Effective mass along ∇z from the ground state's density, in a hexagonal lattice with space group P321

In the infinite continuum, H = −∇² + (∇²√ρ)/√ρ has ground state √ρ, where

ρ = 1 − 0.3 C₁ − 0.08 C₂ − 0.1 C₃
C₁ = cos z
C₂ = cos(x + z) + cos(y − z) + cos(x − y − z)
C₃ = sin(2x − y) − sin(x − 2y) − sin(x + y)

The coordinates are the phases of the reciprocal basis vectors, in which ∇² = ∂x² + ∂x∂y + ∂y² + 0.25∂z². For small k along ∇z the lowest band is φ|k|². Bound φ = m/m*, which is also a mean-field condensate's superfluid fraction at this density.

Bounds are rounded outwards (lower ones down, upper ones up). Percentages come from the printed numbers.

For periodic u, the state √ρ exp(iκ(z + u)) has energy κ²J, where J = ⟨ρ|∇(z + u)|²⟩ is a mean over the cell. The best u is exact to order κ², so φ = min J/0.25. Subdividing the cell proves 0.41 ≤ ρ ≤ 1.59, so φ ≥ 0.41. By Cauchy–Schwarz, any conserved current also gives a lower bound. A uniform one gives φ ≥ 1/⟨1/ρ⟩ ≥ 0.92, and straight streamlines (Leggett) the mean of each line's harmonic mean, φ ≥ 0.94. At fixed z, ρ averages to 1 − 0.3 cos z, so the best u(z) gives the harmonic mean of that, φ ≤ 0.954.

Any u has a residual r = ∇·ρ∇(z + u), and correcting it would lower J by exactly ⟨r (−∇·ρ∇)⁻¹ r⟩. Replacing ρ there by its extremes puts the minimum between J − R/0.41 and J − R/1.59, where R = ⟨r (−∇²)⁻¹ r⟩. These nine waves are needed, with −∇²f = tf:

wave | t | mean square
f₁ = sin z | 0.25 | 1/2
f₂ = sin(x + z) − sin(y − z) − sin(x − y − z) | 1.25 | 3/2
f₃ = sin x − sin y − sin(x − y) | 1 | 3/2
f₄ = sin 2z | 1 | 1/2
f₅ = sin(x + 2z) − sin(y − 2z) − sin(x − y − 2z) | 2 | 3/2
f₆ = sin(x − 2z) − sin(y + 2z) − sin(x − y + 2z) | 2 | 3/2
f₇ = [sin(2x − y) − sin(x − 2y) − sin(x + y)] sin z | 3.25 | 3/4
f₈ = sin(2x + 2z) − sin(2y − 2z) − sin(2x − 2y − 2z) | 5 | 3/2
f₉ = cos(3x − 2y − z) − cos(3x − y + z) − cos(2x − 3y − z) + cos(2x + y + z) + cos(x − 3y + z) − cos(x + 2y − z) | 7.25 | 3

∇z·∇C₁ = −0.25 f₁, ∇z·∇C₂ = −0.25 f₂ and ∇z·∇C₃ = 0. So u = 0 has r = 0.075 f₁ + 0.02 f₂ and R = 0.075²×(1/2)/0.25 + 0.02²×(3/2)/1.25 ≈ 0.01173, giving 0.885 ≤ φ ≤ 0.971, which gains nothing from below. Next vary u in f₁ and f₂.

−∇·(C₁∇f₁) = (1/4) f₄
−∇·(C₂∇f₁) = (1/4) f₅
−∇·(C₃∇f₁) = (1/4) f₇
−∇·(C₁∇f₂) = (1/2) f₃ + (3/4) f₅
−∇·(C₂∇f₂) = −f₆ + (5/4) f₈
−∇·(C₃∇f₂) = (11/8) f₉

With coefficients c₁ and c₂, J = 0.25 − 0.075 c₁ − 0.06 c₂ + 0.125 c₁² + 1.875 c₂². Near its minimum, u = 0.3 f₁ + 0.02 f₂ has J ≈ 0.23830 and
r = −0.005 f₂ + 0.003 f₃ + 0.0225 f₄ + 0.0105 f₅ − 0.0016 f₆ + 0.0075 f₇ + 0.002 f₈ + 0.00275 f₉.
Then R ≈ 0.0003985 (its largest parts being 64% from f₄, 21% from f₅ and 7.5% from f₂), so 0.9493 ≤ φ ≤ 0.9522. The best u has the symmetry of ∇z·∇ρ, and all such waves up to a cutoff give:

symmetrized waves in u | J/0.25 ≤ | φ ≥ | φ ≤ | width/(1 − φ) | time
5 with t ≤ 1.25 | 0.95201 | 0.95105 | 0.95177 | 1.5% | 1 ms
12 with t ≤ 3.25 | 0.951604 | 0.951533 | 0.951586 | 0.11% | 0.6 ms
27 with t ≤ 6.25 | 0.951586 | 0.951553 | 0.951578 | 0.052% | 5 ms
63 with t ≤ 11 | 0.95156991 | 0.95156857 | 0.95156957 | 0.0021% | 2 ms

So 1.0508953 ≤ m*/m ≤ 1.0508965. Second order in ρ − 1 gives 1 − 0.01173/0.25, which is provably too high, by about 3.1% of 1 − φ. Along ∇x, φ lies in [0.9879, 0.9880], so that direction is lighter.

Changing the modulation gives:

ρ | second order | certified φ
1 − 0.15 C₁ − 0.04 C₂ − 0.05 C₃ | 0.9883 | [0.9881, 0.9882]
1 − 0.08 C₂ − 0.1 C₃ | 0.9981 | [0.9980, 0.9981]
1 − 0.3 C₁ − 0.1 C₃ | 0.9550 | [0.9538, 0.9539]
1 − 0.3 C₁ − 0.08 C₂ | 0.9531 | [0.9516, 0.9517]